Temple and Schur bounds for Mn₄ as a square

Sites 1, 3 are Mn³⁺ (s = 2); sites 2, 4 are Mn⁴⁺ (s = 3/2). H = Σ J Sᵢ·Sⱼ over 4 bonds (model values, cm⁻¹):
J = 60 on 1–2, 1–4, 2–3
J = 40 on 3–4
Bound E(S), the lowest energy of total spin S, and find the ground state's spin.

Bounds are rounded outwards (lower ones down, upper ones up), and the squared elements w and the terms of Schur's sum are rounded up. Errors and differences come from the printed numbers.

With S(…) summing spins, H is H₀ = 60 S(1,3)·S(2,4) plus V = −20 S₃·S₄. If S(1,3) and S(2,4) have spins a and b, H₀ has Kambe's levels ε = −30 a(a+1) − 30 b(b+1) + 30 S(S+1). Also −20 S₃·S₄ ≥ −20×2×(3/2) = −60.

By Weyl, a sector's nth level is at least its nth ε − 60; ρ is this bound for n = 2. Its first Kambe state has ⟨H⟩ = η ≥ E, where each bond of V adds J × projection factors × the dot product of the groups it joins. V's squared elements w to other states follow from 6j symbols, and only nonzero ones are listed. Temple gives E ≥ η − Σw/(ρ − η) if η < ρ. The Schur complement gives E ≥ L if L < ρ and Σ w/(ε − 60 − L) ≤ η − L.

S = 1, 10 multiplets: (a, b) = (4, 3) at ε = −900, (3, 3) at −660, (2, 3) at −480, (3, 2) at −480, …
  η = −900 − 20×(1/2)×(1/2)×(−15) = −825, and ρ = −720.
  To (3, 3) at −660: w = 20²×27/112 < 96.43
  To (3, 2) at −480: w = 20²×27/28 < 385.8
  Temple: E ≥ −825 − 482.23/105 ≥ −829.60.
  Schur: L = −827.25 works, as 96.43/107.25 + 385.8/287.25 ≤ 0.9 + 1.344 = 2.244 ≤ 2.25.

S = 2, 13 multiplets: (a, b) = (4, 3) at ε = −780, (4, 2) at −600, (3, 3) at −540, (2, 3) at −360, …
  η = −780 − 20×(1/2)×(1/2)×(−13) = −715, and ρ = −660.
  To (4, 2) at −600: w = 20²×5/8 = 250
  To (3, 3) at −540: w = 20²×75/112 < 267.86
  To (3, 2) at −360: w = 20²×45/56 < 321.43
  Temple: E ≥ −715 − 839.29/55 ≥ −730.26.
  Schur: L = −722.27 works, as 250/62.27 + 267.86/122.27 + 321.43/302.27 ≤ 4.0148 + 2.1908 + 1.0634 = 7.269 ≤ 7.27.

S = 0, 4 multiplets: (a, b) = (3, 3) at ε = −720, (2, 2) at −360, (1, 1) at −120, (0, 0) at 0.
  η = −720 − 20×(1/2)×(1/2)×(−12) = −660, and ρ = −420.
  To (2, 2) at −360: w = 20²×9/5 = 720
  Temple: E ≥ −660 − 720/240 ≥ −663.00.
  Schur: L = −662.97 works, as 720/242.97 ≤ 2.964 ≤ 2.97.

Diagonalization certifies −826.49251 ≤ E(1) ≤ −826.49250. Errors from that upper end, relative to η − E ≈ −825 + 826.4925 = 1.4925, with Schur and Ritz keeping the lowest Kambe states exactly:
  Weyl: ≥ −960 (8945%)
  Temple: ≥ −829.60 (208%)
  1 state: ≥ −827.25 (51%), ≤ −825 (100%)
  2 states: ≥ −826.85 (24%), ≤ −825.43 (71%)
  4 states: ≥ −826.4940 (0.10%), ≤ −826.481 (0.77%)
  5 states: ≥ −826.49313 (0.042%), ≤ −826.4874 (0.34%)
  8 states: ≥ −826.49251 (<0.01%), ≤ −826.49248 (<0.01%)
With the true second level, about −608.6, in place of ρ, Temple's formula would give −825 − 482.23/216.4 ≈ −827.23, an error of 49%.

For other spins Weyl gives E(3) ≥ −660 from (4, 3), E(4) ≥ −420 from (4, 3), E(5) ≥ −120 from (4, 3), and no less for the rest. So S = 1 is lowest, by between −722.27 + 826.4925 = 104.2225 and −715 + 826.49251 = 111.49251 cm⁻¹.